A one-dimensional cluster A₃BC with contact forces

The real line holds three bosons A of mass 5, one particle B of mass 1 and a fixed centre C. H = Σpᵢ²/2mᵢ + Σgᵢⱼδ(xᵢ − xⱼ) over ten pairs (ħ = 1), where g(AA) = −2, g(AB) = −4, g(AC) = −4 and g(BC) = −1. Is A₃BC stable, and where is the bottom E of its spectrum?

Decimal bounds, including those on the margin of stability, are rounded outwards (lower ones down, upper ones up). Percentages come from the printed bounds.

A pair of reduced mass μ has the cusp exp(−κ|x|), with κ = −μg: κ(AA) = 2 × 5/2 = 5, κ(AB) = 4 × 5/6 = 10/3, κ(AC) = 4 × 5 = 20 and κ(BC) = 1 × 1 = 1. So A₂ is bound at −½ × 5 × 2 = −5, AB is bound at −½ × 10/3 × 4 = −20/3, AC is bound at −½ × 20 × 4 = −40 and BC is bound at −½ × 1 × 1 = −1/2.

Share each particle's kinetic energy equally among its attractive pairs (four for A, four for B), which then have reduced masses μ(AA) = 10, μ(AB) = 10/3, μ(AC) = 20 and μ(BC) = 4. That gives E ≥ −Σμg²/2 = −622.

Barta: E is at least the least Hψ/ψ of any positive ψ. The product ψ of the ten cusps cancels every δ, and decays in each gap at the rate a = Σκ of the pairs spanning it. With vᵢ = −∂ᵢ ln ψ/mᵢ, the ten orderings up to reflection have
ordering | a | v | Hψ/ψ = −Σ½mv² | probability, rounded to sum to 1
AAABC | 100/3, 170/3, 70, 61 | −20/3, −14/3, −8/3, 9, 0 | −1343/6 | 0.0217
AAACB | 100/3, 170/3, 70, 11 | −20/3, −14/3, −8/3, 0, 11 | −1463/6 | 0.1206
AABAC | 100/3, 170/3, 163/3, 61 | −20/3, −14/3, 7/3, −4/3, 0 | −3109/18 | 0.0280
AABCA | 100/3, 170/3, 163/3, 100/3 | −20/3, −14/3, 7/3, 0, 20/3 | −5029/18 | 0.0513
AACAB | 100/3, 170/3, 113/3, 11 | −20/3, −14/3, 0, 16/3, 11 | −1783/6 | 0.2240
AACBA | 100/3, 170/3, 113/3, 100/3 | −20/3, −14/3, 0, 13/3, 20/3 | −5149/18 | 0.0739
ABAAC | 100/3, 113/3, 163/3, 61 | −20/3, −13/3, −10/3, −4/3, 0 | −2749/18 | 0.0421
ABACA | 100/3, 113/3, 163/3, 100/3 | −20/3, −13/3, −10/3, 0, 20/3 | −4669/18 | 0.0771
ACAAB | 100/3, 163/3, 113/3, 11 | −20/3, 0, 10/3, 16/3, 11 | −541/2 | 0.2336
BAAAC | 11, 113/3, 163/3, 61 | −11, −16/3, −10/3, −4/3, 0 | −983/6 | 0.1277
The least value, in AACAB, proves E ≥ −1783/6 ≥ −297.1667. The probabilities go as 1/Πa, and averaging with their unrounded values gives E ≤ −251.6754.

The v need not be a gradient. Squaring ∂ᵢ + mᵢvᵢ proves E ≥ −max Σ½mv² whenever the separation speeds of two neighbours, before and after their exchange, add up to at least −2g: 4 for AA, 8 for AB, 8 for AC and 2 for BC. The centre C keeps v = 0. The optimum rounds to this, with v reversed and negated in mirror images.
ordering | v | Σ½mv²
AAABC | −7.3, −5.3, −3.3, 7.17, 0 | 256.37945
AAACB | −7.1, −5.1, −3.1, 0, 9.17 | 257.11945
AABAC | −7.87, −5.87, −0.06, −2.53, 0 | 256.98855
AABCA | −6.92, −4.92, 1.73, 0, 5.47 | 256.5307
AACAB | −6.28, −4.28, 0, 4.9, 10.2 | 256.437
AACBA | −6.32, −4.32, 0, 3.73, 6.43 | 256.8307
ABAAC | −8.25, −6.63, −4.44, −2.44, 0 | 256.3027
ABACA | −7.3, −5.03, −3.68, 0, 5.56 | 257.01545
ACAAB | −5.48, 0, 3.72, 5.72, 11.45 | 257.01925
BAAAC | −12.9, −6.52, −4.52, −2.52, 0 | 256.433
In AACAB, for instance, AA has 2 × 2 = 4, AC has 4.28 + 3.72 = 8 with ACAAB, CA has 4.9 + 3.1 = 8 with AAACB and AB has 5.3 + 2.7 = 8 with AACBA. Hence E ≥ −257.11945.

For an upper bound, let the rate in a gap depend freely on the two groups that it separates: a = 32.3 for A–A₂BC, 10.7 for B–A₃C, 68.1 for C–A₃B, 56.4 for A₂–ABC, 37.3 for AB–A₂C, 56.2 for AC–A₂B and 73.3 for BC–A₃.
ordering | probability, rounded to sum to 1 | v | Σ½mv² | contacts Σga
AAABC | 0.0190 | −6.46, −4.82, −3.38, 5.2, 0 | 204.5 | −64.6 − 112.8 − 293.2 − 68.1 = −538.7
AAACB | 0.1208 | −6.46, −4.82, −3.38, 0, 10.7 | 248.2 | −64.6 − 112.8 − 293.2 − 10.7 = −481.3
AABAC | 0.0247 | −6.46, −4.82, 0.2, −2.38, 0 | 176.6 | −64.6 − 225.6 − 224.8 − 272.4 = −787.4
AABCA | 0.0522 | −6.46, −4.82, 0.2, 0, 6.46 | 266.8 | −64.6 − 225.6 − 56.2 − 129.2 = −475.6
AACAB | 0.2373 | −6.46, −4.82, 0, 5.32, 10.7 | 290.4 | −64.6 − 225.6 − 149.2 − 42.8 = −482.2
AACBA | 0.0786 | −6.46, −4.82, 0, 5, 6.46 | 279.2 | −64.6 − 225.6 − 37.3 − 129.2 = −456.7
ABAAC | 0.0374 | −6.46, −5, −3.78, −2.38, 0 | 166.7 | −129.2 − 149.2 − 112.4 − 272.4 = −663.2
ABACA | 0.0789 | −6.46, −5, −3.78, 0, 6.46 | 256.9 | −129.2 − 149.2 − 224.8 − 129.2 = −632.4
ACAAB | 0.2381 | −6.46, 0, 3.78, 5.32, 10.7 | 268.1 | −129.2 − 224.8 − 74.6 − 42.8 = −471.4
BAAAC | 0.1130 | −10.7, −5.32, −3.78, −2.38, 0 | 177.9 | −42.8 − 74.6 − 112.4 − 272.4 = −502.2
The unrounded entries give E ≤ −253.2305, and sums of 3, 8 and 24 such functions, with identical particles told apart and then symmetrized, give −253.7003, −254.4296 and −254.7925 (2.9 s).

Against E ≤ −254.7925, relative gaps are 144% for shared kinetic energy, 17% for Barta and 0.77% for the unrounded v, whose bound is −256.7526 (20 ms). Uncertified, the optimum's multipliers (and the trial state) give probability 0.272 (0.251) to AACAB, 0.245 (0.240) to ACAAB and 0.123 (0.124) to AAACB, the trial state's three likeliest orderings, while ⟨δ⟩ is 16.12 (15.84) for AA, 8.22 (8.10) for AB, 25.81 (25.75) for AC and 8.46 (8.42) for BC.

The same bound on the fragments gives thresholds of at least −196.3357 for B + A₃C, at least −135.5503 for A + A₂BC, at least −110.4322 for AB + A₂C, at least −65.6253 for AC + A₂B, at least −61.5687 for C + A₃B, at least −56.3373 for A₂ + ABC and −41/2 for BC + A₃. So A₃BC is stable, by at least 58.4568, or about 23% of |E|.